An electron on a dipole of charges ±1 at a separation of 2.5 in a magnetic field of 1.5: a two-sided bound from Temple's inequality, and the terms that raise the lower bound

An electron moves around two fixed point charges on the z axis: A, of charge 1, at z = −1.25, and B, of charge −1, at z = 1.25. Its distances are a from A, b from B and ρ from the axis. A magnetic field of strength 1.5 is parallel to z. In the symmetric gauge, and with spin left out, it adds 1.5²/8 times the squared distance from the axis. E is the lowest level with angular momentum 0 about the z axis. In atomic units, without the constant Coulomb energy between A and B,
  H = −∇²/2 + V, with V = −1/a + 1/b + 9ρ²/32.
The task is to bound E from both sides, without a basis set. Proved bounds are rounded outwards at each step, starting from unrounded values. The window and the final percentages come from the printed energies, and a number after “at most” is rounded up.

Use the prolate spheroidal coordinates λ = 2(a + b)/5 and μ = 2(a − b)/5, and let p = λ² − μ², so that λ ≥ 1, −1 ≤ μ ≤ 1 and V = 225(1 − μ²)(λ² − 1)/512 + 8μ/(5p). The lowest state is unique and has no nodes, so it is a function of λ and μ. With Δ = ∇²,
  |∇λ|² = 16(λ² − 1)/(25p), |∇μ|² = 16(1 − μ²)/(25p), ∇λ·∇μ = 0, Δλ = 32λ/(25p), Δμ = −32μ/(25p).

Let E₁ be the next level among states of this form, or the start of their continuum if there is none. On these states (H − E)(H − E₁) ≥ 0, as no level lies between. For a trial state with mean ⟨H⟩ < E₁ and variance σ² = ⟨H²⟩ − ⟨H⟩², that gives
  ⟨H⟩ − σ²/(E₁ − ⟨H⟩) ≤ E ≤ ⟨H⟩ (Temple's inequality).
E₁ may be replaced by a proved lower bound that is still above ⟨H⟩, but not by a variational estimate, which is too high. So first bound E₁ from below.

Leaving out the nonnegative term 1/b can only lower each level. Share the kinetic energy between K = −κ∇²/2 − 1/a and L = −η²∇²/2 + 9ρ²/32, with κ + η² = 1.
Take K first. This is hydrogen-like, with levels −1/(2κn²), and among all states with this angular momentum about the axis there is one with n = 1 below those with n = 2. So its two lowest levels are at least K₀ = −1/(2κ) and K₁ = −1/(8κ).
Now take L. This is an oscillator with frequencies 0.75η across the axis and 0 along it. Motion along the axis is free, so the spectrum is continuous from its lowest point. So its two lowest levels are at least L₀ = 0.75η and L₁ = 0.75η.
By Weyl's inequality, E₁ is at least K₁ + L₀ and at least K₀ + L₁. Scan η from 0 to 0.95 in steps of 0.05. Some of the results, including the best, are:
  η | K₁ + L₀ | K₀ + L₁
  0 | −0.125 | −0.500
  0.3 | 0.087 | −0.325
  0.6 | 0.254 | −0.332
  0.9 | 0.017 | −1.957
  0.7 | 0.279 | −0.456
The best is η = 0.7, which proves E₁ ≥ 0.279.

So use E₁ ≥ 0.279. Now take ψ = P exp(−S). For any function g,
  H(g exp(−S)) = (Wg + ∇S·∇g − Δg/2) exp(−S), with W = V + ΔS/2 − |∇S|²/2.
The variance is the mean square of Hψ/ψ − ⟨H⟩, the deviation of the local energy. Each round shows how much of it lies in a few regions, but chooses its term by scanning a fixed list of 20 terms for P and 5 for S, with S limited to three terms in all. A constant in a denominator is tried at two values, and the better is used. Terms are ranked by the lower bound that they give. The best term, one of the next four, the one with the lowest ⟨H⟩ and a few drawn at random are shortlisted and optimized more thoroughly, and the best of them is kept. A large variational calculation, which is no part of the proof, is done first to set the regions and the constants, to measure gains and to judge when to stop.
The tables below are only computed. Those of the shortlists use unrounded values, and leave out near-ties with the best. For each state that is kept, P is optimized again after S is rounded, and ⟨H⟩ and σ² are enclosed by quadrature with rigorous error bounds.

Start with S = 1.68λ + 1.8μ and P = 1.
Then ⟨H⟩ ≈ 0.26390 and σ² ≤ 0.305. Temple's correction is at most 0.305/0.0150 ≤ 20.4, which proves −20.2 ≤ E ≤ 0.2640.

Round 1. Of five regions, which may overlap, those with the most variance are:
  region | probability | share of σ² | mean deviation there
  a < 0.4 | 10% | 62% | 0.8
  λ > 2.33 | 6% | 21% | 0.4
  μ < −0.98 | 5% | 31% | within ±0.05
With S = αλ + βμ, some shortlisted terms for P have these values of ∇S·∇g − Δg/2:
  g = μ²/λ: (−16/λ + 16μ²/λ³ + 16αμ²/λ² + 32βμ/λ + 48μ²/λ − 16αμ² − 32βμ³/λ)/(25p)
  g = μ⁵: (80(3μ⁵ − 2μ³) + 80β(μ⁴ − μ⁶))/(25p)
  g = λμ²: (16λ(2μ² − 1) + 32βλ(μ − μ³) + 16αμ²(λ² − 1))/(25p)
  g = μ/λ: (16μ/λ³ + 16αμ/λ² + 16β/λ + 16μ/λ − 16αμ − 16βμ²/λ)/(25p)
With all the parameters optimized again for each shortlisted term:
  term | its coefficient | ⟨H⟩ | σ² | lower bound
  μ²/λ in P | −0.38 | 0.2443 | 0.100 | −2.65
  μ⁵ in P | 0.13 | 0.2638 | 0.213 | −13.8
  (1 − μ²)(λ² − 1) in S | 0.35 | 0.2150 | 0.0215 | −0.121
  λμ² in P | 0.25 | 0.2566 | 0.286 | −12.5
  μ² in S | 0.33 | 0.2639 | 0.219 | −14.2
  μ/λ in P | 0.52 | 0.2355 | 0.0762 | −1.52
Keep (1 − μ²)(λ² − 1) in S. Rounded, S = 1.03λ + 1.55μ + 0.34(1 − μ²)(λ² − 1) and P = 1.
Then ⟨H⟩ ≈ 0.21508 and σ² ≤ 0.0216. Temple's correction is at most 0.0216/0.0639 ≤ 0.339, which proves −0.124 ≤ E ≤ 0.2151.

Round 2. Of five regions, which may overlap, those with the most variance are:
  region | probability | share of σ² | mean deviation there
  b < 1 | 1% | 30% | 0.78
  λ > 2.33 | 12% | 14% | 0.11
  μ > −0.3 | 10% | 48% | 0.16
With S = αλ + βμ + γ(1 − μ²)(λ² − 1), some shortlisted terms for P have these values of ∇S·∇g − Δg/2:
  g = λ²: (16(1 − 3λ²) + 32α(λ³ − λ) − 64γ(λ² − λ⁴ − λ²μ² + λ⁴μ²))/(25p)
  g = λμ²: (16λ(2μ² − 1) + 32βλ(μ − μ³) + 32γλ(λ² − 1)(μ⁴ − μ²) + 16αμ²(λ² − 1))/(25p)
  g = λμ⁴: (48λ(3μ⁴ − 2μ²) + 64βλ(μ³ − μ⁵) + 96γλ(λ² − 1)(μ⁶ − μ⁴) + 16αμ⁴(λ² − 1))/(25p)
  g = μ: (16β(1 − μ²) + 32γ(λ² − 1)(μ³ − μ) + 16μ)/(25p)
With all the parameters optimized again for each shortlisted term:
  term | its coefficient | ⟨H⟩ | σ² | lower bound
  (1 − μ²)(λ² − 1)/λ in P | 0.31 | 0.2115 | 0.0158 | −0.022
  λ² in P | 0.84 | 0.2123 | 0.0193 | −0.076
  λμ² in P | −0.20 | 0.2064 | 0.00385 | 0.153
  λμ⁴ in P | −0.091 | 0.2088 | 0.00986 | 0.068
  μ in P | −0.84 | 0.2078 | 0.00706 | 0.109
Keep λμ² in P. Rounded, S = 0.83λ + 1.85μ + 0.42(1 − μ²)(λ² − 1) and P = 1 − 0.2λμ².
Then ⟨H⟩ ≈ 0.20639 and σ² ≤ 0.00389. Temple's correction is at most 0.00389/0.0726 ≤ 0.0536, which proves 0.1527 ≤ E ≤ 0.2064.

Round 3. Of five regions, which may overlap, those with the most variance are:
  region | probability | share of σ² | mean deviation there
  b < 1 | under 0.5% | 17% | 0.23
  λ > 2.33 | 9% | 27% | 0.03
  μ > −0.3 | 9% | 43% | 0.02
With all the parameters optimized again for each shortlisted term:
  term | its coefficient | ⟨H⟩ | σ² | lower bound
  μ in P | −0.34 | 0.2060 | 0.00279 | 0.168
  (1 − μ²)²(λ² − 1)² in P | −0.0056 | 0.2061 | 0.00308 | 0.164
  1/(5 + λ − μ) in P | −3.3 | 0.2057 | 0.00284 | 0.167
Keep μ in P, although 1/(5 + λ − μ) in P gives a lower ⟨H⟩. Rounded, S = 0.83λ + 1.55μ + 0.42(1 − μ²)(λ² − 1) and P = 1 − 0.27λμ² − 0.34μ.
Then ⟨H⟩ ≈ 0.20592 and σ² ≤ 0.00281. Temple's correction is at most 0.00281/0.0730 ≤ 0.0385, which proves 0.1674 ≤ E ≤ 0.2060.

Round 4. Of five regions, which may overlap, those with the most variance are:
  region | probability | share of σ² | mean deviation there
  λ > 2.33 | 8% | 31% | 0.02
  μ < −0.98 | 7% | 17% | 0.019
  μ > −0.3 | 9% | 29% | 0.033
With S = αλ + βμ + γ(1 − μ²)(λ² − 1), some shortlisted terms for P have these values of ∇S·∇g − Δg/2:
  g = μ²: (16(3μ² − 1) + 32β(μ − μ³) + 64γ(λ² − 1)(μ⁴ − μ²))/(25p)
  g = λ: (16α(λ² − 1) − 16λ + 32γλ(1 − μ²)(λ² − 1))/(25p)
  g = μ³: (48(2μ³ − μ) + 48β(μ² − μ⁴) + 96γ(λ² − 1)(μ⁵ − μ³))/(25p)
With all the parameters optimized again for each shortlisted term:
  term | its coefficient | ⟨H⟩ | σ² | lower bound
  (1 − μ²)(λ² − 1)/λ in P | 0.12 | 0.20578 | 0.00217 | 0.1761
  μ² in P | −0.024 | 0.20580 | 0.00276 | 0.1681
  λ in P | 0.084 | 0.20556 | 0.00258 | 0.1704
  (1 − μ²)²(λ² − 1)² in P | −0.0069 | 0.20557 | 0.00191 | 0.1796
  μ³ in P | −0.13 | 0.20587 | 0.00271 | 0.1688
Keep (1 − μ²)²(λ² − 1)² in P, although λ in P gives a lower ⟨H⟩. Rounded, S = 0.85λ + 1.5μ + 0.395(1 − μ²)(λ² − 1) and P = 1 − 0.27λμ² − 0.4μ − 0.007(1 − μ²)²(λ² − 1)².
Then ⟨H⟩ ≈ 0.20551 and σ² ≤ 0.00195. Temple's correction is at most 0.00195/0.0734 ≤ 0.0266, which proves 0.1789 ≤ E ≤ 0.2056.
In one more round, the best term closes less than a fifth of the gap from the last table's best bound to the large calculation's E, so stop here.

The window is 0.027 wide, at most 5.0% of the binding energy below the continuum at 0.75. The large variational calculation gives E ≈ 0.2047 and E₁ ≤ 0.718 (computed). So 97% of the window lies below E, and a better bound on E₁ could cut Temple's correction by at most 86%.